The transverse-field Ising model on a 10-site fragment of the face-centred cubic lattice, at Γ = 2

With Pauli matrices on 10 sites, H = C − Γ Σ Xᵢ and C = Σ J ZᵢZⱼ over 15 bonds:
J = 1 on 1–2, 2–3, 2–5, 2–6, 3–5, 3–6, 4–7, 5–6, 5–8, 7–8, 7–9, 7–10, 8–9, 8–10, 9–10
Bound the lowest energy E₀.

Bounds are rounded outwards (lower ones down, upper ones up), and the values g(b) are rounded down before they are summed. Errors come from the printed bounds.

C is least, −7, in 18 configurations, such as {2,3,7,8} down, which frustrates 2–3, 5–6, 7–8, 9–10. So −7 − 10×2 = −27 ≤ E₀ ≤ −20, the energy with every X = 1. Give each site half of its bonds' energy, of size at most ½Σ|J|. Xᵢ anticommutes with that, so E₀ ≥ −2×√(2² + 0.5²) − 4×√(2² + 1.5²) − 4×√(2² + 2²) ≥ −25.437. That ignores frustration. Sharing out only 0.65C, and bounding the rest by C's minimum, E₀ ≥ −0.35×7 − 2×√(2² + 0.325²) − 4×√(2² + 0.975²) − 4×√(2² + 1.3²) ≥ −24.944.

No off-diagonal element is positive, so E₀ ≥ min Hψ/ψ over configurations, for any ψ > 0 (Barta). Take ψ = r^(C/2) with r = 0.82. If flipping site i raises C by 2bᵢ, then Hψ/ψ = Σ g(bᵢ) with g(b) = −b/2 − 2×0.82ᵇ, which is at least −2.905 at b = 4, −2.603 at 3, −2.345 at 2, −2.14 at 1, −2 at 0, −1.94 at −1, −1.975 at −2, −2.128 at −3, −2.424 at −4. The worst configuration at each value of C:
C | configurations | down spins of the worst | Hψ/ψ
−7 | 18 | {2,3,7,8} | 4g(2) + 6g(1) ≥ −22.22
−5 | 102 | {2,5,7} | g(4) + 2g(2) + 4g(1) + g(0) + 2g(−1) ≥ −22.035
−3 | 230 | {1,5,7} | 2g(4) + 2g(1) + 2g(0) + 4g(−1) ≥ −21.85
−1 | 258 | {2,7} | 2g(4) + 2g(1) + 4g(−1) + 2g(−2) ≥ −21.8
1 | 156 | {2,4,5} | 2g(2) + 4g(1) + 2g(−2) + 2g(−3) ≥ −21.456
3 | 84 | {2,5} | 2g(2) + 3g(1) + g(−1) + g(−2) + 2g(−3) + g(−4) ≥ −21.705
5 | 84 | {2,3} | g(2) + 3g(1) + g(0) + g(−1) + 2g(−3) + 2g(−4) ≥ −21.809
7 | 60 | {2} | g(4) + g(1) + 3g(−1) + g(−2) + 2g(−3) + 2g(−4) ≥ −21.944
9 | 18 | {3} | g(3) + 3g(−1) + 2g(−2) + 2g(−3) + 2g(−4) ≥ −21.477
11 | 6 | {1,4} | 2g(1) + 2g(−2) + 4g(−3) + 2g(−4) ≥ −21.59
13 | 6 | {1} | g(1) + g(−1) + g(−2) + 4g(−3) + 3g(−4) ≥ −21.839
15 | 2 | {} | 2g(−1) + 4g(−3) + 4g(−4) ≥ −22.088
So Barta's bound is E₀ ≥ −22.22.

The eigenvector certifies −21.37708 ≤ E₀ ≤ −21.37707. It has mean X ≈ 0.95, and weight ≈ 0.069 on the 18 minima of C. Optimized Barta and Rayleigh bounds, with sizes counted after symmetry, and errors from that upper end relative to the 1.37707 that it gains below −20:
  log ψ ∝ C (1 parameter): −22.199 (60%) and −21.358 (1.4%)
  a weight per bond (6 parameters): −21.843 (34%) and −21.3683 (0.64%)
  + ZᵢZⱼ at distance 2 (10 parameters): −21.562 (13%) and −21.37629 (0.057%)
  + all ZᵢZⱼ (17 parameters): −21.509 (9.6%) and −21.37646 (0.044%)
  + any function of each bᵢ (22 parameters, 0.1 s): −21.392 (1.1%) and −21.37706 (<0.01%)
Minimizing ⟨H⟩ subject only to ⟨O†O⟩ ≥ 0 needs no enumeration. It gives −21.425 (3.5%; 55 moments) with O spanned by 1 and single Paulis, −21.425 (3.5%; 112 moments) with bond ZZ too and −21.37715 (<0.01%; 600 moments, 0.5 s) with all bond strings.

The two simple lower bounds at other fields, each retuned, with wC shared out among the sites and the rest bounded by C's minimum:
Γ | w | anticommutation ≥ | r | Barta ≥ | E₀ ≤
0.25 | 0.1 | −9.26 | 0.512 | −8.04 | −7.38
1 | 0.3 | −15.98 | 0.72 | −13.40 | −12.27
3 | 0.95 | −33.92 | 0.867 | −31.63 | −30.99
10 | 1 | −101.27 | 0.9534 | −100.57 | −100.34